A one-dimensional cluster A₅B with contact forces

The real line holds five bosons A of mass 1 and one particle B of mass 3. H = Σpᵢ²/2mᵢ + Σgᵢⱼδ(xᵢ − xⱼ) over 15 pairs (ħ = 1), where g(AA) = 0 and g(AB) = −1. Is A₅B stable, and where is the bottom E of its spectrum?

Decimal bounds, including those on the margin of stability, are rounded outwards (lower ones down, upper ones up). Percentages come from the printed bounds.

A pair of reduced mass μ has the cusp exp(−κ|x|), with κ = −μg: κ(AA) = 0 × 1/2 = 0 and κ(AB) = 1 × 3/4 = 3/4. So AB is bound at −½ × 3/4 × 1 = −3/8.

Hall–Post: the internal kinetic energy is the sum of the pairs' relative ones with weights (mᵢ + mⱼ)/8, and each weight divides that pair's energy. That gives E ≥ −5 × (3/8)/(1/2) = −15/4 = −3.7500.

Barta: E is at least the least Hψ/ψ of any positive ψ. The product ψ of the 15 cusps cancels every δ, and decays in each gap at the rate a = Σκ of the pairs spanning it. With vᵢ = −∂ᵢ ln ψ/mᵢ, the three orderings up to reflection have
ordering | a | v | Hψ/ψ = −Σ½mv² | probability
AAAAAB | 3/4, 3/2, 9/4, 3, 15/4 | −3/4, −3/4, −3/4, −3/4, −3/4, 5/4 | −9/32 − 9/32 − 9/32 − 9/32 − 9/32 − 75/32 = −15/4 | 1/16
AAAABA | 3/4, 3/2, 9/4, 3, 3/4 | −3/4, −3/4, −3/4, −3/4, 3/4, 3/4 | −9/32 − 9/32 − 9/32 − 9/32 − 27/32 − 9/32 = −9/4 | 5/16
AAABAA | 3/4, 3/2, 9/4, 3/2, 3/4 | −3/4, −3/4, −3/4, 1/4, 3/4, 3/4 | −9/32 − 9/32 − 9/32 − 3/32 − 9/32 − 9/32 = −3/2 | 5/8
The least value, in AAAAAB, proves E ≥ −15/4 = −3.7500. The probabilities go as 1/Πa, and averaging gives E ≤ −15/8 = −1.8750.

The v need not be a gradient. Squaring ∂ᵢ + mᵢvᵢ proves E ≥ −max Σ½mv² whenever the separation speeds of two neighbours, before and after their exchange, add up to at least −2g: 0 for AA and 2 for AB. The optimum rounds to this, with v reversed and negated in mirror images.
ordering | v | Σ½mv²
AAAAAB | −0.54, −0.54, −0.54, −0.54, −0.54, 0.91 | 1.97115
AAAABA | −0.68, −0.68, −0.68, −0.68, 0.54, 1.09 | 1.95625
AAABAA | −0.82, −0.82, −0.82, 0.18, 0.96, 0.96 | 1.9788
In AAABAA, for instance, AA has 2 × 0 = 0, AB has 1 + 1 = 2 with AABAAA and BA has 0.78 + 1.22 = 2 with AAAABA. Hence E ≥ −1.9788.

For an upper bound, let the rate in a gap depend freely on the two groups that it separates: a = 0.86 for A–A₄B, 3.3 for B–A₅, 1.6 for A₂–A₃B, 2.9 for AB–A₄ and 2.3 for A₃–A₂B.
ordering | probability | v | Σ½mv² | contacts Σga
AAAAAB | 0.0848 | −0.86, −0.74, −0.7, −0.6, −0.4, 1.1 | 2.964 | −3.3
AAAABA | 0.3254 | −0.86, −0.74, −0.7, −0.6, 0.68, 0.86 | 2.132 | −2.9 − 0.86 = −3.76
AAABAA | 0.5898 | −0.86, −0.74, −0.7, 7/30, 0.74, 0.86 | 1.614 | −2.3 − 1.6 = −3.9
The unrounded entries give E ≤ −1.9066, and sums of 3, 8 and 24 such functions, which lack in–out correlation between identical particles, give −1.9115, −1.9144 and −1.9151 (0.91 s).

Against E ≤ −1.9151, relative gaps are 96% for Hall–Post, 96% for Barta and 2.9% for the unrounded v, whose bound is −1.9698 (9 ms). Uncertified, the optimum's multipliers (and the trial state) give probability 0.504 (0.571) to AAABAA, 0.354 (0.336) to AAAABA and 0.142 (0.093) to AAAAAB, while ⟨δ⟩ is 0.39 (0.42) for AA and 0.79 (0.77) for AB.

The same bound on the fragments gives thresholds of at least −1.5611 for A + A₄B, at least −1.1582 for A₂ + A₃B, at least −0.7621 for A₃ + A₂B, −3/8 for AB + A₄ and 0 for B + A₅. So A₅B is stable, by at least 0.3540, or about 18% of |E|.